Symmetry sectors of the t–J model on a pentagon

The bonds ⟨ij⟩ are 1–2, 1–5, 2–3, 3–4, 4–5. N electrons, at most one to a site, hop with amplitude −t and interact by Σ J(Sᵢ·Sⱼ − nᵢnⱼ/4). Enclose the lowest eigenvalue E₀, and find its symmetry, for
  (a) N = 2; t = 1; J = 4
  (b) N = 2; t = 3; J = 2
  (c) N = 2; t = 1; J = 1

Bounds are rounded outwards (lower ones down, upper ones up), and the distance from E₀ to the levels of any other sector is rounded down.

(a) Label an empty site 0, and order the creation operators by site, ↑ before ↓. A symmetry relabels them, and reordering gives a sign. Take Sᶻ = 0, which every multiplet has. Split the 20 states by their signs under the site swap (1 2)(3 5) and ↑ ↔ ↓. In a sector, the amplitudes of a few configurations fix the rest, and each row below gives Hψ at one of them.

Sector (+ +), on ↑0↓00, ↑00↓0, ↑000↓, 00↑↓0: [[0, −1, −1, 0], [−1, −1, −1, −1], [−1, −1, 0, 0], [0, −1, 0, 0]]. Each diagonal entry, less the sizes of the rest of its row, gives the start of a Gershgorin disc: −2, −4, −2, −1. So no level is below −4.

Sector (+ −), on ↑↓000, ↑0↓00, ↑00↓0, ↑000↓, 00↑↓0, 00↑0↓: [[−4, −2, 0, 0, 0, 0], [−1, 0, −1, −1, 0, −1], [0, −1, −1, −1, −1, 0], [0, −1, −1, −4, 0, 0], [0, 0, −1, 0, −4, −1], [0, −2, 0, 0, −2, 0]]. Its characteristic polynomial is x⁶ + 13x⁵ + 50x⁴ + 15x³ − 225x² − 262x − 76 = (x² + 6x + 4)(x⁴ + 7x³ + 4x² − 37x − 19). At x = −5 − u, x⁴ + 7x³ + 4x² − 37x − 19 is u⁴ + 13u³ + 49u² + 52u + 16, which has no zero for u ≥ 0. The lowest root is −3 − √5 ≈ −5.2361.

Sector (− +), on ↑↓000, ↑0↓00, ↑00↓0, ↑000↓, 00↑↓0, 00↑0↓: [[0, −2, 0, 0, 0, 0], [−1, 0, −1, 1, 0, 1], [0, −1, 1, −1, 1, 0], [0, 1, −1, 0, 0, 0], [0, 0, 1, 0, 0, −1], [0, 2, 0, 0, −2, 0]]. Gershgorin's discs start at −2, −4, −2, −2, −2, −4. So no level is below −4.

Sector (− −), on ↑0↓00, ↑00↓0, ↑000↓, 00↑↓0: [[0, −1, 1, 0], [−1, 1, −1, 1], [1, −1, −4, 0], [0, 1, 0, −4]]. Its polynomial is x⁴ + 7x³ + 4x² − 37x − 19. At x = −4.44 − u, it is u⁴ + 10.76u³ + 29.0416u² + 8.64…u + 0.0617…, and at x = −4.43 it has the other sign, about −0.022. So the lowest root lies between −4.44 and −4.43.

So E₀ = −3 − √5 ≈ −5.2361, in sector (+ −). Every level of the other sectors is at least 0.79 higher. Under ↑ ↔ ↓, total spin S has the sign (−1)^(N/2 − S), and only S = 0 and 1 occur. The spin is 0.

(b) Split the 20 states by their signs under the site swap (1 2)(3 5) and ↑ ↔ ↓.

Sector (+ +), on ↑0↓00, ↑00↓0, ↑000↓, 00↑↓0: [[0, −3, −3, 0], [−3, −3, −3, −3], [−3, −3, 0, 0], [0, −3, 0, 0]]. Its polynomial is x⁴ + 3x³ − 36x² + 27x + 81 = (x − 3)²(x² + 9x + 9). The lowest root is −9/2 − 3√5/2 ≈ −7.8541.

Sector (+ −), on ↑↓000, ↑0↓00, ↑00↓0, ↑000↓, 00↑↓0, 00↑0↓: [[−2, −6, 0, 0, 0, 0], [−3, 0, −3, −3, 0, −3], [0, −3, −3, −3, −3, 0], [0, −3, −3, −2, 0, 0], [0, 0, −3, 0, −2, −3], [0, −6, 0, 0, −6, 0]]. Its polynomial is x⁶ + 9x⁵ − 60x⁴ − 505x³ + 15x² + 3024x + 216 = (x² + 8x − 24)(x⁴ + x³ − 44x² − 129x − 9). At x = −5 − u, x⁴ + x³ − 44x² − 129x − 9 is u⁴ + 19u³ + 91u² + 114u + 36. The lowest root is −4 − 2√10 ≈ −10.3246.

Sector (− +), on ↑↓000, ↑0↓00, ↑00↓0, ↑000↓, 00↑↓0, 00↑0↓: [[0, −6, 0, 0, 0, 0], [−3, 0, −3, 3, 0, 3], [0, −3, 3, −3, 3, 0], [0, 3, −3, 0, 0, 0], [0, 0, 3, 0, 0, −3], [0, 6, 0, 0, −6, 0]]. Its polynomial is x⁶ − 3x⁵ − 90x⁴ + 135x³ + 1215x² − 1458x − 2916 = (x − 3)²(x² − 6x − 36)(x² + 9x + 9). The factor x² + 9x + 9 first vanishes at −9/2 − 3√5/2 ≈ −7.85 and x² − 6x − 36 first vanishes at 3 − 3√5 ≈ −3.71. The lowest root is −9/2 − 3√5/2 ≈ −7.8541.

Sector (− −), on ↑0↓00, ↑00↓0, ↑000↓, 00↑↓0: [[0, −3, 3, 0], [−3, 3, −3, 3], [3, −3, −2, 0], [0, 3, 0, −2]]. Gershgorin's discs start at −6, −6, −8, −5. So no level is below −8.

So E₀ = −4 − 2√10 ≈ −10.3246, in sector (+ −). Every level of the other sectors is at least 2.32 higher. The spin is 0.

(c) Split the 20 states by their signs under the site swap (1 2)(3 5) and ↑ ↔ ↓.

Sector (+ +), on ↑0↓00, ↑00↓0, ↑000↓, 00↑↓0: [[0, −1, −1, 0], [−1, −1, −1, −1], [−1, −1, 0, 0], [0, −1, 0, 0]]. Its polynomial is x⁴ + x³ − 4x² + x + 1 = (x − 1)²(x² + 3x + 1). The lowest root is −3/2 − √5/2 ≈ −2.6180.

Sector (+ −), on ↑↓000, ↑0↓00, ↑00↓0, ↑000↓, 00↑↓0, 00↑0↓: [[−1, −2, 0, 0, 0, 0], [−1, 0, −1, −1, 0, −1], [0, −1, −1, −1, −1, 0], [0, −1, −1, −1, 0, 0], [0, 0, −1, 0, −1, −1], [0, −2, 0, 0, −2, 0]]. Its polynomial is x⁶ + 4x⁵ − 4x⁴ − 24x³ − 12x² + 11x + 2 = (x² + 3x − 2)(x⁴ + x³ − 5x² − 7x − 1). At x = −2 − u, x⁴ + x³ − 5x² − 7x − 1 is u⁴ + 7u³ + 13u² + 7u + 1. The lowest root is −3/2 − √17/2 ≈ −3.5616.

Sector (− +), on ↑↓000, ↑0↓00, ↑00↓0, ↑000↓, 00↑↓0, 00↑0↓: [[0, −2, 0, 0, 0, 0], [−1, 0, −1, 1, 0, 1], [0, −1, 1, −1, 1, 0], [0, 1, −1, 0, 0, 0], [0, 0, 1, 0, 0, −1], [0, 2, 0, 0, −2, 0]]. Its polynomial is x⁶ − x⁵ − 10x⁴ + 5x³ + 15x² − 6x − 4 = (x − 1)²(x² − 2x − 4)(x² + 3x + 1). The factor x² + 3x + 1 first vanishes at −3/2 − √5/2 ≈ −2.62 and x² − 2x − 4 first vanishes at 1 − √5 ≈ −1.24. The lowest root is −3/2 − √5/2 ≈ −2.6180.

Sector (− −), on ↑0↓00, ↑00↓0, ↑000↓, 00↑↓0: [[0, −1, 1, 0], [−1, 1, −1, 1], [1, −1, −1, 0], [0, 1, 0, −1]]. Gershgorin's discs start at −2, −2, −3, −2. So no level is below −3.

So E₀ = −3/2 − √17/2 ≈ −3.5616, in sector (+ −). Every level of the other sectors is at least 0.56 higher. The spin is 0.